Euler–Rayleigh sums for a finite-range well in four dimensions

A particle in four dimensions has H = p² − λv, with ħ = 1, v = r(1 − r) for r < 1 and v = 0 beyond. Enclose the coupling λ₁ above which it has a negative level. Also bound the next such coupling λ₂ with the same symmetry.

Bounds are rounded outwards (lower ones down, upper ones up). Gaps and percentages come from the rounded numbers as printed.

The lowest state f is radial. Here ∇²f = f″ + 3f′/r, with weight r³. At zero energy f ∝ 1/r² outside, so f′(1) = −2f(1). The regular solution of −∇²f = λvf is Σ(−λ)ᵏfₖ, with f₀ = 1, and each rⁿ in vfₖ puts rⁿ⁺²/((n + 2)(n + 4)) into fₖ₊₁. With cₖ = fₖ(1) + fₖ′(1)/2, Σ(−λ)ᵏcₖ is entire of order ½ and equals Π(1 − λ/λⱼ). Newton's identities give sₖ = Σλⱼ⁻ᵏ, and sₖ^(−1/k) < λ₁ < sₖ₋₁/sₖ.

Order 1:
  f₁ = r³/15 − r⁴/24
  c₁ = 1/6 − 1/8 = 1/24
  s₁ = c₁ = 1/24
so λ₁ ≥ 24.

Order 2:
  f₂ = r⁶/720 − 13r⁷/7560 + r⁸/1920
  c₂ = 1/180 − 13/1680 + 1/384 = 17/40320
  s₂ = c₁s₁ − 2c₂ = 1/576 − 17/20160 = 1/1120
so λ₁ ≥ 33.46 and λ₁ ≤ 46.67.

Order 3:
  f₃ = r⁹/71280 − 47r¹⁰/1814400 + 271r¹¹/17297280 − r¹²/322560
  c₃ = 1/12960 − 47/302400 + 271/2661120 − 1/46080 = 299/159667200
  s₃ = c₁s₂ − c₂s₁ + 3c₃ = 1/26880 − 17/967680 + 299/53222400 = 1/39600
so λ₁ ≥ 34.085 and λ₁ ≤ 35.358.

So 34.085 ≤ λ₁ ≤ 35.358, a gap of 3.7% of λ₁ itself. Numerically (uncertified) λ₁ ≈ 34.1608. On the same scale the lower bounds 24.000, 33.460 and 34.085 miss it by 30%, 2.1% and 0.22%, and the upper bounds 46.670 and 35.358 by 37% and 3.5%.

Removing the first term from s₂, which works best, gives λ₂ ≥ (1/1120 − 1/35.358²)^(−1/2) ≥ 103.7, against about 186.0 (uncertified).